Raising a lower bound with T1 and T2 operators, a few at a time: 6 electrons in 5 orbitals of the nitrite ion with its O1–N–O3 angle at 180°

The nitrite ion (NO₂⁻, SMILES O=N[O-], with its heavy atoms numbered from the left), with its O1–N–O3 angle set to 180°. Bond lengths in Å: O1–N, N–O3 1.27. We keep 6 electrons in 5 atom-centred combinations of RHF/cc-pVDZ orbitals, and freeze the other 18. They are 1 = sp(O1→N), 2 = sp(N→O1), 3 = p(O1), 4 = p(N), 5 = p(O3).

Let a_p and b_p remove an up and a down electron from orbital p, and E_pq = a_p†a_q + b_p†b_q. Then H = Σ h_pq E_pq + ½ Σ (pq|rs) (E_pq E_rs − δ_qr E_ps) is defined by these rounded integrals, with h_pq = h_qp and (pq|rs) = (qp|rs) = (rs|pq). Any others are set to zero. That can drop small repulsion integrals. With that and the rounding, this H is only a model of the active space. Energies are in millihartree.
h11 = −2874, h22 = −2865, h33 = −2484, h44 = −2418, h55 = −1896, h12 = −620, h34 = −114, h35 = 10, h45 = −90
(11|11) = 1016, (11|22) = 593, (11|33) = 776, (11|44) = 439, (11|55) = 230, (22|22) = 958, (22|33) = 464, (22|44) = 735, (22|55) = 327, (33|33) = 779, (33|44) = 372, (33|55) = 206, (44|44) = 750, (44|55) = 372, (55|55) = 779
(12|12) = 16, (13|13) = 68, (14|14) = 4, (23|23) = 4, (24|24) = 98, (25|25) = 3, (34|34) = 6, (45|45) = 6
(11|12) = −2, (11|34) = −4, (11|35) = 7, (11|45) = −14, (22|12) = 28, (22|34) = −2, (22|45) = −27, (33|12) = −14, (33|34) = −9, (33|35) = 8, (33|45) = −10, (44|12) = 9, (44|34) = −14, (44|35) = −2, (44|45) = −14, (55|34) = −10, (55|35) = 8, (55|45) = −9
(12|34) = 6, (13|14) = 5, (13|23) = 3, (13|24) = 20, (13|25) = −3, (14|23) = 3, (14|24) = 8, (23|24) = 10, (24|25) = −12

E₀ is the lowest energy of this finite-basis H for N↑ = 3 up and N↓ = 3 down electrons. Write u_p = a_p†a_p and d_p = b_p†b_p for the occupations. ⟨H⟩ is linear in the moments, the expectation values of normal-ordered products, which make up the reduced density matrices (RDMs). As H is real, we can take the state to be real, so that a product and its adjoint have the same moment. We also average every state over exchanging up and down, so that ⟨d1⟩ = ⟨u1⟩ and so on. Minimizing ⟨H⟩ over all values of the moments that meet a chosen set of necessary conditions is a semidefinite program, and gives a lower bound (the variational 2-RDM method, or bootstrap).

The N-representability conditions that we impose are:
- Sum rules: ⟨(N↑ − 3)X⟩ = ⟨(N↓ − 3)X⟩ = 0, where X is 1, a_p†a_q or b_p†b_q.
- The square O†O has ⟨O†O⟩ ≥ 0 for every real combination O of the operators in a chosen basis, so that their moment matrix ⟨A†B⟩ is positive semidefinite. It has a block for each way of changing N↑ and N↓, up to exchanging them: a†a (with b†b and 1), a†b, aa, ba, a†a†, a†b†, a and a†. Complete blocks give the P (pair), Q (hole pair) and G (particle–hole) conditions.

For a cubic operator O, the three-body terms cancel in the anticommutator {O†, O} = O†O + OO†, which we take as its square. So ⟨{O†, O}⟩ ≥ 0 is one more condition on the same moments (Erdahl). Cubic operators in the basis get blocks of their own, with entries ⟨{A†, B}⟩. The blocks are a†aa (with b†ba) and b†aa, which if complete give the T2 condition, and aaa and baa, which give T1.

This H is small enough to diagonalize, so we do that first. To make a trial state, we take the main kets of the exact lowest state, and optimize and round their amplitudes. This trial state, which we don't normalize, gives an upper bound. In its kets, pq creates the singlet pair a_p†b_q† + a_q†b_p†, and pp creates a_p†b_p†.
ψ = 500|22 33 55⟩ + 471|12 33 55⟩ + 357|12 34 55⟩ + 332|11 33 55⟩ + 321|11 34 55⟩ + 313|12 33 45⟩ + 302|22 33 45⟩ + 264|22 34 55⟩ + 232|11 33 45⟩ − 197|12 35 44⟩ − 195|11 35 44⟩ + 139|11 44 55⟩ − 139|22 35 44⟩ + 111|12 44 55⟩ + 88|12 33 44⟩ + 82|22 33 44⟩ + 70|11 33 44⟩ + 65|22 44 55⟩ + 31|13 24 55⟩ − 28|11 22 55⟩ − 26|33 44 55⟩ − 13|11 22 45⟩ + 12|15 24 33⟩ − 9|13 25 44⟩ + 6|11 22 35⟩
Its energy is U ≈ −9537.058, and its correlation energy, counted from the determinant of its most occupied natural orbitals, is 63. The orbitals hold 0.96, 1.04, 1.55, 0.82 and 1.62 electrons, each rounded separately. By the gap we mean U minus the lower bound, and by a gain or loss a rise or fall of the lower bound. We also use E₀ to judge our progress and decide when to stop.

We start with every linear and quadratic operator in the basis. The bound is then −9539.257.

At each step we look for single operators or small groups that would rule out the current minimizer, and shortlist them, mainly by cheap estimates that use ψ. We try each candidate by solving again, and keep the one that raises the bound most per operator. Those that we show or work through are picked afterwards: the winner, and a sample that favours large gains and violations. Choices are made before rounding, and ties or very near ties are broken arbitrarily. Gains, losses and computed bounds follow from the rounded gaps, so a very small gain or loss shows as zero. Moments, matrix entries, weights and other diagnostics are each rounded from unrounded values, so they can disagree in the last digits, or show as zero when small. Numbers are computed in floating point unless they are called proved. Proved bounds are rounded outwards, and the windows between them come from the printed numbers, as do percentages. By the minimizer we mean the optimal moments, taken near their analytic centre if they aren't unique.

The dual solution is a certificate: it writes ⟨H⟩ as the bound plus nonnegative terms, such as weighted squares. A term's slack is its value in ψ, so the slacks add up to the gap and show where the bound, or ψ, falls short. In a tight certificate, an operator's square can therefore have a large weight only if the operator nearly annihilates ψ. A certificate's split into squares isn't unique, so squares that we quote in different places can come from different splits.

Step 1. The gap is 2.199. We try 25 candidates, and show 4.
Slack in each block or other part of the certificate, leaving out any that rounds to zero: a†a 1.34, a†b 0.19, ba 0.09, a†a† 0.24, a†b† 0.34.
Gains from some candidates: b2†a4a1, b4†a2a1 and b5†a2a1 → 0.083; b2†a3a2 and b4†a2a1 → 0.040; b2a2a1, b4a4a1 and b3a3a2 → 0.044; b2a2a1, b3a4a2 and b4a4a2 → 0.034.
A larger group can help where its members can't. So when progress is slow, we may also add many of a block's operators at once, and repeatedly drop those that the certificate needs least. Of the groups along the way that are small enough for one step (never over 14) and keep over 15% of the gain that the pruning starts with, we take the one that gains most per operator. Blocks that are hardly violated or lack fewer than four operators are left out. A dash means that the operators added gain too little to be worth pruning, or that pruning left no such group. In block a†aa the pruning starts from only 64 of the missing operators.
block | lowest eigenvalue if complete | missing operators | gain from all | group left by pruning | its gain | per operator
a†aa | −0.0039 | 175 | 2.097 | – | – | –
b†aa | −0.0026 | 50 | 1.690 | b1†a4a1, b1†a3a2, b1†a4a2, b1†a5a2, b2†a3a1, b2†a4a1, b2†a5a1, b2†a3a2, b2†a4a2, b3†a2a1, b3†a4a3, b3†a5a4, b4†a2a1, b5†a2a1 | 0.843 | 0.060
baa | −0.0024 | 50 | 1.499 | b2a2a1, b4a2a1, b1a3a1, b2a3a1, b3a3a1, b2a4a1, b4a4a1, b4a5a1, b3a3a2, b4a3a2, b3a5a4, b4a5a4, b5a5a4 | 0.312 | 0.024
We keep b1†a4a1, b1†a3a2, b1†a4a2, b1†a5a2, b2†a3a1, b2†a4a1, b2†a5a1, b2†a3a2, b2†a4a2, b3†a2a1, b3†a4a3, b3†a5a4, b4†a2a1 and b5†a2a1.

If a square averages to −v at the minimizer, forcing it up to zero should raise the bound by about kv²/2, where k is its stiffness. A new operator often gains more than that, since it allows other squares too. One extra solve gives the stiffness of every square: 1/k = gᵀ(∇²Φ)⁻¹g, where g is the gradient of that average with respect to the independent moments, and Φ = −μ Σ log det is the interior-point solver's barrier, summed over the blocks and scalar inequalities, at the central path's point with μ = gap/200.

Step 2. The gap is 1.356. We try 13 candidates, and show 6.
Terms with most slack, taking at most one from each block: the square of u1 + d1 − 0.74 u2 − 0.74 d2 + … with weight 183 has 0.40; the square of b3†a5a4 + 0.91 b5†a2a1 − 0.6 b3†a4a3 + 0.41 b3†a2a1 + … with weight 262 has 0.16.
The minimizer has ⟨d3a4†a5⟩ = 0.2318 (0.2332 in ψ; coefficient −40 in ⟨H⟩, counting every term with this moment). For A = b3†a4a3, B = b3†a5a3, C = b1†a3a2 and D = b2†a3a1,
⟨{A†, A}⟩ = ⟨u3⟩ + ⟨u3u4⟩ − ⟨u3d3⟩ − ⟨u3d4⟩ = 0.051230
⟨{A†, B}⟩ = ⟨u3a4†a5⟩ − ⟨d3a4†a5⟩ = 0.088896, ⟨{B†, B}⟩ = ⟨u3⟩ + ⟨u3u5⟩ − ⟨u3d3⟩ − ⟨u3d5⟩ = 0.15630
⟨{A†, C}⟩ = ⟨a1†b4†b2a3⟩ = 0.00983, ⟨{B†, C}⟩ = ⟨a1†b5†b2a3⟩ = −0.00318, ⟨{C†, C}⟩ = ⟨u1⟩ − ⟨u1d2⟩ − ⟨u1d3⟩ + ⟨u2u3⟩ = 0.2616
⟨{A†, D}⟩ = ⟨a1†b3†b2a4⟩ = −0.00647, ⟨{B†, D}⟩ = ⟨a1†b3†b2a5⟩ = 0.00190, ⟨{C†, D}⟩ = −⟨a1†b1†b2a2⟩ = −0.2056, ⟨{D†, D}⟩ = ⟨u2⟩ + ⟨u1u3⟩ − ⟨u1d2⟩ − ⟨u2d3⟩ = 0.1718
So O = A − 0.57B − 0.17C − 0.15D has ⟨{O†, O}⟩ = −0.000082, against 0.00048 in ψ.
Adding b3†a5a3 would give the enlarged matrix the lowest eigenvalue −0.00058, whose eigenvector's square has stiffness 250000, which suggests a gain of 0.042. It gains 0.095.
Other candidates:
add | lowest eigenvector of the enlarged matrix | eigenvalue −v | eigenvector's square in ψ | k | kv²/2 | gain
b1†a3a1 | 0.6 b1†a3a1 + 0.4 b2†a4a1 + 0.3 b2†a3a2 + 0.3 b1†a4a1 + … | −0.00049 | 0.000087 | 670000 | 0.080 | 0.113
b4†a4a3 | 0.5 b3†a4a3 − 0.5 b3†a2a1 − 0.5 b3†a5a4 + 0.2 b4†a4a3 + … | −0.000077 | 0.000048 | 1700000 | 0.005 | 0.021
b4†a5a3 | 0.5 b3†a5a4 − 0.5 b3†a4a3 + 0.4 b5†a2a1 − 0.07 b4†a5a3 + … | −0.000070 | 0.00011 | 3000000 | 0.007 | 0.023
b5†a4a3 | 0.8 b5†a2a1 + 0.4 b5†a4a3 + 0.3 b4†a2a1 − 0.2 b3†a4a3 + … | −0.00019 | 0.00025 | 1700000 | 0.031 | 0.054
b5†a5a3 | 0.5 b3†a4a3 − 0.5 b3†a5a4 − 0.4 b5†a2a1 − 0.1 b5†a5a3 + … | −0.000079 | 0.00011 | 2200000 | 0.007 | 0.026
We keep b1†a3a1, which takes two electrons from sp(O1→N) and p(O1) and puts one into sp(O1→N). The new certificate has b1†a3a1 in the square of b1†a4a1 − 0.97 b4†a2a1 + 0.84 b2†a4a2 + 0.75 b1†a3a1 + …, with weight 144.

Step 3. The gap is 1.243. We try 14 candidates, and show 7.
Slack by part: a†a 0.62, a†b 0.07, ba 0.02, a†a† 0.05, a†b† 0.21, b†aa 0.27.
The minimizer has ⟨d3a4†a5⟩ = 0.2317 (0.2332 in ψ; coefficient −40 in ⟨H⟩). For A = b3†a4a3, B = b3†a5a3, C = b1†a3a2 and D = b2†a3a1,
⟨{A†, A}⟩ = ⟨u3⟩ + ⟨u3u4⟩ − ⟨u3d3⟩ − ⟨u3d4⟩ = 0.05115
⟨{A†, B}⟩ = ⟨u3a4†a5⟩ − ⟨d3a4†a5⟩ = 0.08897, ⟨{B†, B}⟩ = ⟨u3⟩ + ⟨u3u5⟩ − ⟨u3d3⟩ − ⟨u3d5⟩ = 0.15613
⟨{A†, C}⟩ = ⟨a1†b4†b2a3⟩ = 0.00998, ⟨{B†, C}⟩ = ⟨a1†b5†b2a3⟩ = −0.0032, ⟨{C†, C}⟩ = ⟨u1⟩ − ⟨u1d2⟩ − ⟨u1d3⟩ + ⟨u2u3⟩ = 0.2622
⟨{A†, D}⟩ = ⟨a1†b3†b2a4⟩ = −0.00637, ⟨{B†, D}⟩ = ⟨a1†b3†b2a5⟩ = 0.0019, ⟨{C†, D}⟩ = −⟨a1†b1†b2a2⟩ = −0.2060, ⟨{D†, D}⟩ = ⟨u2⟩ + ⟨u1u3⟩ − ⟨u1d2⟩ − ⟨u2d3⟩ = 0.172
So O = A − 0.57B − 0.18C − 0.17D has ⟨{O†, O}⟩ = −0.00041, against 0.00047 in ψ.
Adding b3†a5a3 would give eigenvalue −0.00076 and stiffness 360000, so we expect 0.10. It gains 0.152.
Other candidates:
add | eigenvector | −v | in ψ | k | kv²/2 | gain
b2†a5a2 | 0.7 b5†a2a1 − 0.3 b2†a3a2 − 0.3 b1†a3a1 − 0.2 b2†a5a2 + … | −0.00024 | 0.00037 | 1200000 | 0.035 | 0.030
b4†a4a3 | 0.6 b3†a4a3 − 0.6 b3†a2a1 − 0.4 b3†a5a4 + 0.2 b4†a4a3 + … | −0.00019 | 0.00013 | 850000 | 0.015 | 0.053
b4†a5a3 | 0.6 b3†a5a4 − 0.5 b3†a4a3 + 0.4 b3†a2a1 − 0.09 b4†a5a3 + … | −0.00011 | 0.000049 | 1700000 | 0.010 | 0.032
b5†a4a3 | 0.7 b5†a2a1 + 0.4 b5†a4a3 + 0.4 b4†a2a1 − 0.2 b1†a3a2 + … | −0.00027 | 0.00028 | 1500000 | 0.055 | 0.072
b5†a5a4 | 0.5 b3†a4a3 − 0.5 b5†a5a4 + 0.4 b2†a4a1 + 0.2 b1†a4a2 + … | −0.00026 | 0.00011 | 320000 | 0.011 | 0.034
b4a2a1, b2a4a1, b1a5a1 | b4a2a1 + 0.06 b2a4a1 − 0.03 b1a5a1 | −0.000045 | 0.00044 | 720000 | 0.001 | 0.001
We keep b3†a5a3, which takes two electrons from p(O1) and p(O3) and puts one into p(O1). To see why b3†a4a3 and b3†a5a3 go together, note that b3†a4a3|12 35 44⟩ = −b3†a5a3|12 34 55⟩. These kets have amplitudes −197 and 357 in ψ, so they cancel in b3†a4a3 − 0.55 b3†a5a3. Its square averages to 0.0012 in ψ, against 0.051 for b3†a4a3 alone. The new certificate has b3†a5a3 in the square of b3†a2a1 − 0.9 b3†a4a3 + 0.78 b5†a2a1 + 0.3 b3†a5a3 + …, with weight 244.

Step 4. The gap is 1.091. We try 9 candidates, and show 6.
add | eigenvector | −v | in ψ | k | kv²/2 | gain
b1†a5a1 | 0.5 b2†a3a2 − 0.4 b5†a2a1 + 0.4 b1†a3a2 − 0.1 b1†a5a1 + … | −0.00012 | 0.00025 | 1800000 | 0.013 | 0.022
b2†a5a2 | 0.5 b2†a3a2 + 0.4 b1†a3a1 − 0.3 b5†a2a1 + 0.2 b2†a5a2 + … | −0.00017 | 0.00019 | 1700000 | 0.025 | 0.032
b4†a4a3 | 0.5 b2†a4a1 + 0.4 b3†a5a4 − 0.3 b2†a4a2 − 0.2 b4†a4a3 + … | −0.00013 | 0.000060 | 2000000 | 0.017 | 0.035
b4†a5a4 | 0.4 b1†a3a1 + 0.4 b2†a4a1 − 0.4 b3†a5a4 − 0.4 b4†a5a4 + … | −0.00024 | 0.00012 | 970000 | 0.028 | 0.056
b5†a4a3 | 0.5 b5†a2a1 + 0.4 b5†a4a3 − 0.4 b2†a3a2 − 0.3 b1†a3a2 + … | −0.00019 | 0.00017 | 1400000 | 0.025 | 0.039
b5†a5a3 | 0.6 b3†a5a4 + 0.5 b1†a3a1 + 0.4 b2†a4a1 + 0.2 b5†a5a3 + … | −0.00011 | 0.000036 | 1800000 | 0.011 | 0.027
We keep b4†a5a4, which takes two electrons from p(N) and p(O3) and puts one into p(N).

Step 5. The gap is 1.035. We try 9 candidates, and show 5.
add | eigenvector | −v | in ψ | k | kv²/2 | gain
b2†a5a2 | 0.5 b2†a3a2 + 0.4 b1†a3a1 − 0.3 b5†a2a1 + 0.2 b2†a5a2 + … | −0.00019 | 0.00017 | 1700000 | 0.031 | 0.042
b4†a4a3 | 0.7 b3†a5a4 + 0.3 b2†a4a1 + 0.3 b3†a2a1 − 0.2 b4†a4a3 + … | −0.00021 | 0.000050 | 1600000 | 0.035 | 0.059
b4†a5a3 | 0.9 b3†a5a4 + 0.2 b2†a4a1 + 0.2 b1†a3a1 − 0.1 b4†a5a3 + … | −0.00013 | 0.000077 | 1700000 | 0.014 | 0.031
b5†a4a3 | 0.5 b2†a3a2 − 0.5 b5†a2a1 − 0.5 b5†a4a3 + 0.3 b1†a3a1 + … | −0.00020 | 0.000068 | 1600000 | 0.032 | 0.056
b5†a5a4 | 0.6 b5†a5a4 + 0.4 b1†a4a1 + 0.3 b2†a4a2 − 0.3 b3†a4a3 + … | −0.00010 | 0.00012 | 330000 | 0.002 | 0.007
We keep b4†a4a3, which takes two electrons from p(O1) and p(N) and puts one into p(N).

Step 6. The gap is 0.976. We try 6 candidates, and show 5.
Terms with most slack: the square of u1 + d1 + 0.65 a2†a1 + 0.65 b2†b1 + … with weight 191 has 0.39; the square of b3†a5a4 − 0.71 b2†a4a1 − 0.57 b3†a2a1 + 0.44 b2†a5a1 + … with weight 241 has 0.10.
add | eigenvector | −v | in ψ | k | kv²/2 | gain
b2†a5a2 | 0.5 b2†a3a2 − 0.4 b4†a2a1 + 0.3 b1†a3a2 + 0.2 b2†a5a2 + … | −0.00018 | 0.00017 | 1700000 | 0.028 | 0.041
b4†a5a3 | 0.6 b4†a4a3 − 0.5 b3†a2a1 + 0.3 b2†a3a2 − 0.3 b4†a5a3 + … | −0.00018 | 0.000070 | 2000000 | 0.032 | 0.051
b5†a4a3 | 0.5 b5†a2a1 + 0.5 b5†a4a3 − 0.4 b2†a3a2 − 0.3 b1†a3a1 + … | −0.00020 | 0.000080 | 1400000 | 0.028 | 0.038
b5†a5a3 | 0.5 b4†a4a3 + 0.4 b2†a3a2 + 0.4 b5†a5a3 − 0.4 b3†a2a1 + … | −0.00012 | 0.000047 | 810000 | 0.006 | 0.023
b5†a5a4 | 0.6 b5†a5a4 + 0.4 b3†a5a4 − 0.4 b3†a4a3 + 0.3 b4†a5a4 + … | −0.000092 | 0.000081 | 710000 | 0.003 | 0.009
We keep b4†a5a3, which takes two electrons from p(O1) and p(O3) and puts one into p(N). Note that b4†a4a3|12 33 45⟩ = b4†a5a3|12 33 55⟩. These kets have amplitudes 313 and 471 in ψ, so they cancel in b4†a4a3 − 0.66 b4†a5a3. Its square averages to 0.0016 in ψ, against 0.13 for b4†a4a3 alone. The new certificate has b4†a5a3 in the square of b3†a2a1 − 0.82 b4†a4a3 − 0.47 b4†a2a1 + 0.37 b4†a5a3 + 0.23 b4†a5a4 + …, with weight 220, and its cross terms with b4†a5a3 supply −38 of the coefficient −56 of ⟨d4a3†a4⟩ in ⟨H⟩.

Step 7. The gap is 0.925. We try 8 candidates.
Slack by part: a†a 0.48, a†b 0.03, ba 0.02, a†a† 0.02, a†b† 0.12, b†aa 0.26.
As a check, we then solve for each operator not yet in block b†aa, with these gains: b1†a2a1 → 0.000; b1†a5a1 → 0.041; b1†a4a3 → 0.000; b1†a5a3 → 0.000; b1†a5a4 → 0.000; b2†a2a1 → 0.000; b2†a5a2 → 0.047; b2†a4a3 → 0.000; b2†a5a3 → 0.000; b2†a5a4 → 0.000; b3†a3a1 → 0.000; b3†a4a1 → 0.000; b3†a5a1 → 0.000; b3†a3a2 → 0.000; b3†a4a2 → 0.000; b3†a5a2 → 0.000; b4†a3a1 → 0.000; b4†a4a1 → 0.000; b4†a5a1 → 0.000; b4†a3a2 → 0.000; b4†a4a2 → 0.000; b4†a5a2 → 0.000; b5†a3a1 → 0.000; b5†a4a1 → 0.000; b5†a5a1 → 0.000; b5†a3a2 → 0.000; b5†a4a2 → 0.000; b5†a5a2 → 0.000; b5†a4a3 → 0.039; b5†a5a3 → 0.009; b5†a5a4 → 0.020.
The best of these is also the best of our candidates. We keep b2†a5a2, which takes two electrons from sp(N→O1) and p(O3) and puts one into sp(N→O1).

Step 8. The gap is 0.878. We try 4 candidates.
add | eigenvector | −v | in ψ | k | kv²/2 | gain
b1†a5a1 | 0.4 b1†a5a1 + 0.4 b2†a5a2 + 0.4 b4†a5a4 + 0.4 b2†a4a1 + … | −0.00011 | 0.000087 | 660000 | 0.004 | 0.027
b5†a4a3 | 0.7 b5†a2a1 + 0.4 b5†a4a3 − 0.3 b3†a2a1 + 0.2 b1†a4a1 + … | −0.00010 | 0.000094 | 5300000 | 0.027 | 0.044
b5†a5a3 | 0.6 b5†a5a3 − 0.6 b5†a2a1 + 0.4 b4†a5a3 − 0.2 b2†a3a2 + … | −0.000055 | 0.000056 | 1800000 | 0.003 | 0.009
b5†a5a4 | 0.7 b5†a5a4 + 0.4 b4†a5a4 + 0.4 b3†a5a4 − 0.2 b2†a4a1 + … | −0.00011 | 0.000087 | 420000 | 0.003 | 0.020
We keep b5†a4a3, which takes two electrons from p(O1) and p(N) and puts one into p(O3). Note that b5†a4a3|12 33 44⟩ = −b4†a4a3|12 33 45⟩. These kets have amplitudes 88 and 313 in ψ, so they cancel in b5†a4a3 + 0.28 b4†a4a3. Its square averages to 0.00085 in ψ, against 0.011 for b5†a4a3 alone. The new certificate has b5†a4a3 in the square of b5†a2a1 + 0.81 b5†a4a3 + 0.55 b4†a4a3 + 0.48 b1†a4a1 + …, with weight 247.

Step 9. The gap is 0.834. We try 4 candidates, and show 3.
Gains from some candidates: b1†a5a1 → 0.013; b5†a5a3 → 0.009; b5†a5a4 → 0.011.
We again add many operators at once and prune them. In block a†aa the pruning starts from only 64 of the missing operators.
block | lowest eigenvalue if complete | missing operators | gain from all | group left by pruning | its gain | per operator
a†aa | −0.0016 | 175 | 0.732 | – | – | –
b†aa | −0.0014 | 29 | 0.325 | b3†a3a2, b3†a4a2, b4†a3a1, b4†a4a1, b4†a5a1, b4†a3a2, b5†a3a1, b5†a4a1, b5†a3a2, b5†a5a2 | 0.196 | 0.020
baa | −0.0011 | 50 | 0.281 | b1a2a1, b2a2a1, b3a3a1, b5a3a1, b4a4a1, b5a4a1, b4a5a1, b3a3a2, b4a3a2, b5a3a2, b3a4a2, b5a4a2, b3a5a2, b5a5a2 | 0.148 | 0.011
We keep b3†a3a2, b3†a4a2, b4†a3a1, b4†a4a1, b4†a5a1, b4†a3a2, b5†a3a1, b5†a4a1, b5†a3a2 and b5†a5a2.

Step 10. The gap is 0.638. We try 16 candidates, and show 5.
Slack by part: a†a 0.41, a†b 0.03, ba 0.02, a†b† 0.09, b†aa 0.09.
Terms with most slack: the square of u1 + d1 + 0.65 a2†a1 − 0.75 + … with weight 250 has 0.37.
Gains from some candidates: b2†a2a1 → 0.008; b3†a4a1 → 0.007; b4†a4a2 → 0.011; b5†a5a3 → 0.009; b5†a5a4 → 0.005.
We again add many operators at once and prune them. In block a†aa the pruning starts from only 64 of the missing operators.
block | lowest eigenvalue if complete | missing operators | gain from all | group left by pruning | its gain | per operator
a†aa | −0.00047 | 175 | 0.536 | – | – | –
b†aa | −0.00032 | 19 | 0.129 | b1†a2a1, b2†a2a1, b4†a4a2 | 0.034 | 0.011
baa | −0.00029 | 50 | 0.102 | b1a2a1, b2a2a1, b3a3a1, b5a3a1, b4a4a1, b3a5a1, b4a5a1, b3a3a2, b4a3a2, b5a3a2, b3a4a2, b4a4a2, b5a4a2, b4a5a2 | 0.020 | 0.0014
We keep b1†a2a1, b2†a2a1 and b4†a4a2.

With 34 operators added, the bound is −9537.662 and the gap is 0.604. We stop here, after trying two more steps and undoing them, because they gain little per operator. The first one's best candidate, b5†a4a2, would gain only 0.009. Adding many operators at once and pruning them gives no better small group.

To judge what completing one block would gain, we can add up kv²/2 over the negative eigenvectors that it would have at the last minimizer:
block | lowest eigenvalue | Σ kv²/2 | gain
a†aa | −0.00043 | 0.42 | 0.502
b†aa | −0.00025 | 0.048 | 0.095
aaa | 0 | 0 | 0.000
baa | −0.00025 | 0.052 | 0.075
Completing every cubic block would leave a gap of 0.102.

To see which of the first 9 choices still matter, we take each out of the final basis in turn:
operators | gain when added | loss if removed now
b1†a4a1, b1†a3a2, b1†a4a2, b1†a5a2, b2†a3a1, b2†a4a1, b2†a5a1, b2†a3a2, b2†a4a2, b3†a2a1, b3†a4a3, b3†a5a4, b4†a2a1, b5†a2a1 | 0.843 | 1.069
b1†a3a1 | 0.113 | 0.100
b3†a5a3 | 0.152 | 0.012
b4†a5a4 | 0.056 | 0.025
b4†a4a3 | 0.059 | 0.015
b4†a5a3 | 0.051 | 0.017
b2†a5a2 | 0.047 | 0.015
b5†a4a3 | 0.044 | 0.019
b3†a3a2, b3†a4a2, b4†a3a1, b4†a4a1, b4†a5a1, b4†a3a2, b5†a3a1, b5†a4a1, b5†a3a2, b5†a5a2 | 0.196 | 0.230

The sum-of-squares certificate for the conditions that we chose, rounded to rational numbers and verified in exact arithmetic, proves E₀ ≥ −9537.663. These are some of its main squares:
weight | operator | slack
574 | b3†a2a1 − 0.35 b4†a4a3 + 0.29 b1†a3a1 − 0.21 b2†a4a2 + … | 0.004
313 | b3†a5a4 + 0.61 b5†a2a1 − 0.5 b3†a4a3 + 0.46 b1†a4a1 + … | 0.03
285 | b4†a2a1 − 0.35 b1†a3a1 − 0.3 b2†a3a1 − 0.28 b2†a3a2 + … | 0.01
211 | b4†a3a2 + 0.79 b5†a4a1 − 0.77 b5†a3a2 − 0.61 b4†a4a1 + … | 0.01
204 | b1†a3a1 + 0.74 b2†a3a2 + 0.49 b2†a4a1 − 0.38 b3†a5a3 + … | 0.005
101 | b1†a4a1 + 0.91 b3†a4a3 + 0.89 b2†a4a2 + 0.39 b4†a5a4 + … | 0.003
Note that (b1†a4a1)†|12 33 55⟩ = −(b2†a4a2)†|12 33 55⟩. So this ket of ψ is annihilated by the adjoint of b1†a4a1 + b2†a4a2. Its square averages to 0.0010 in ψ, against 0.27 for b1†a4a1 alone.

With the trial state, we have proved −9537.663 ≤ E₀ ≤ −9537.058, a window of 0.605, or 1.0% of ψ's correlation energy. Our earlier diagonalization gave E₀ ≈ −9537.072, so the lower bound is off by 0.591 and the upper by 0.014.